Casimir inequalities for the spin-1 Heisenberg chain with pendant triangles

Each cell n ∈ ℤ has spins aₙ, bₙ and cₙ of length 1 (ħ = 1), and

H = Σₙ [2 (aₙ·aₙ₊₁ + aₙ·bₙ + aₙ·cₙ) + 3 bₙ·cₙ].

Bound the ground-state energy per cell, e, in exact rationals by adding angular momenta.

Bounds are rounded outwards (lower ones down, upper ones up). The gap and percentages come from the printed bounds, and the one after “at most” is rounded up.

Averaged over n, let x = ⟨aₙ·aₙ₊₁⟩, y = ⟨aₙ·bₙ + aₙ·cₙ⟩/2 and z = ⟨bₙ·cₙ⟩, so that e = 2x + 4y + 3z. A block here is two groups of spins, with one coupling inside each and one between them. The pairs in a group of total length A add up to [A(A + 1) − Σs(s + 1)]/2, and groups of lengths A ≥ B have a scalar product in [−B(A + 1), AB]. A block's lowest level, averaged over its images under the lattice's symmetries, is a linear inequality on the means, and a linear program combines these.

Single bonds give x ≥ −2, y ≥ −2 and z ≥ −2, so e ≥ −4 − 8 − 6 = −18.

Blocks of three spins:
- a₂·(a₁ + a₃) ≥ −1×(2 + 1), so x ≥ −3/2 (the last optimum had −2).
- (a₁ + b₁ + c₁)² ≥ 0 puts its three pairs' sum at or above (0 − 3×2)/2, so 2y + z ≥ −3 (was −6).
- With b₁ + c₁ of length 0, 1 or 2, a₁·(b₁ + c₁) + 2 b₁·c₁ is at least 0 − 4 = −4, −2 − 2 = −4 or −3 + 2 = −1, so y + z ≥ −2 (was −4).
Then e = 2x + (2y + z) + 2(y + z) ≥ −3 − 3 − 4 = −10. An optimal point is x = −3/2, y = −1, z = −1. Such blocks of four, five or six gain nothing in x, y and z alone.

Bring in the uncoupled p = ⟨aₙ·bₙ₊₁ + aₙ·cₙ₊₁ + bₙ·aₙ₊₁ + cₙ·aₙ₊₁⟩/4, which must cancel in the end:
- With b₁ + c₁ + a₂ of length 0, 1, 2 or 3, 2 a₁·(b₁ + c₁ + a₂) + b₁·c₁ + b₁·a₂ + c₁·a₂ is at least 0 − 3 = −3, −4 − 2 = −6, −6 + 0 = −6 or −8 + 3 = −5, so 2x + 4y + z + 2p ≥ −6.
- With a₂ + b₂ + c₂ of length 0, 1, 2 or 3, (a₁ + a₃)·(a₂ + b₂ + c₂) + 3 (a₂·b₂ + a₂·c₂ + b₂·c₂) is at least 0 − 9 = −9, −3 − 6 = −9, −6 + 0 = −6 or −8 + 9 = 1, so 2x + 6y + 3z + 4p ≥ −9.
- With b₁ + c₁ of length 0, 1 or 2, −a₂·(b₁ + c₁) + b₁·c₁ is at least 0 − 2 = −2, −1 − 1 = −2 or −2 + 1 = −1, so z − 2p ≥ −2.
Then e = (1/2)x + (1/4)(2x + 4y + z + 2p) + (1/2)(2x + 6y + 3z + 4p) + (5/4)(z − 2p) ≥ −3/4 − 3/2 − 9/2 − 5/2 = −37/4 = −9.25. An optimal point is x = −3/2, y = −5/8, z = −5/4, p = 3/8.

Bring in the uncoupled q = ⟨aₙ·aₙ₊₂⟩, which must cancel in the end:
- With a₁ + b₂ + c₂ + a₃ of length 0, 1, 2, 3 or 4, 3 a₂·(a₁ + b₂ + c₂ + a₃) + a₁·b₂ + a₁·c₂ + a₁·a₃ + b₂·c₂ + b₂·a₃ + c₂·a₃ is at least −4, −9, −10, −10 or −9, so 6x + 6y + z + 4p + q ≥ −10.
- a₁·a₃ ≤ 1×1, so q ≤ 1.
Then e = (1/3)(6x + 6y + z + 4p + q) + 2(y + z) + (2/3)(z − 2p) − (1/3)q ≥ −10/3 − 4 − 4/3 − 1/3 = −9. An optimal point is x = −3/2, y = 0, z = −2, p = 0, q = 1.

All two-group blocks of up to six among seven consecutive spins (ordered a₁, b₁, c₁, a₂, …), with 10 unknowns, stay at −9. The uncoupled p and q were picked with hindsight, by trying subsets of the means in this program's certificate.

From above, take products of blocks in which two groups at full length are coupled to their least total spin. The projection theorem gives the moments, and a bond between blocks has their product. Periods of 1, 2 and 3 cells were searched.
- Single spins, repeated every two cells: point a₁, c₁, b₂ up and b₁, a₂, c₂ down. Then x = −1, y = (−2×1 + 2×1)/4 = 0 and z = −1, so e ≤ −5.
- Pairs, repeated every two cells: couple b₁ with c₁ to a singlet, so that ⟨b₁·c₁⟩ = −2; likewise b₂ with c₂; point a₁ up and a₂ down. Then x = −1, y = 0 and z = −2, so e ≤ −8.
- Up to five spins: nothing lower was found.

Numerically, locally translation-invariant density matrices on 7 spins certify e ≥ −9.00001 (0.6 s for the best cluster tried), and a matrix-product state of bond dimension 32 certifies e ≤ −8.802 (2 s). The gap between the rational bounds −9 and −8 is 1.00, about 11% of |e| ≈ 8.802. By the numerical bounds, the rational lower bound's own error is at most 20% of that gap.

The matrix-product state has x = −1.401, y = 0.000, z = −2.000, p = 0.000 and q = 0.749 (uncertified). Its excess over −9, which includes its own error, is the sum of each inequality's slack times its multiplier:

inequality | slack | multiplier | product
6x + 6y + z + 4p + q ≥ −10 | 0.343 | 1/3 | 0.114
y + z ≥ −2 | 0.000 | 2 | 0.000
z − 2p ≥ −2 | 0.000 | 2/3 | 0.000
q ≤ 1 | 0.251 | 1/3 | 0.084

These products, from the rounded means, add up to 0.198.

With coupling J on the z bonds, e = 2x + 4y + Jz. Keep to coupled pairs. Other blocks then matter too:
- With b₁ + c₁ of length 0, 1 or 2, 2 a₁·(b₁ + c₁) + b₁·c₁ is at least 0 − 2 = −2, −4 − 1 = −5 or −6 + 1 = −5, so 4y + z ≥ −5.
- a₂·(a₁ + b₂ + c₂ + a₃) ≥ −1×(4 + 1), so x + y ≥ −5/2.
- a₁·(b₁ + c₁ + a₂) ≥ −1×(3 + 1), so x + 2y ≥ −4.

J | optimal x, y, z | e ≥
0 to 1/2 | −1, −3/2, 1 | −8 + J
1/2 to 4 | −3/2, −1, −1 | −7 − J
4 to 8 | −3/2, 0, −2 | −3 − 2J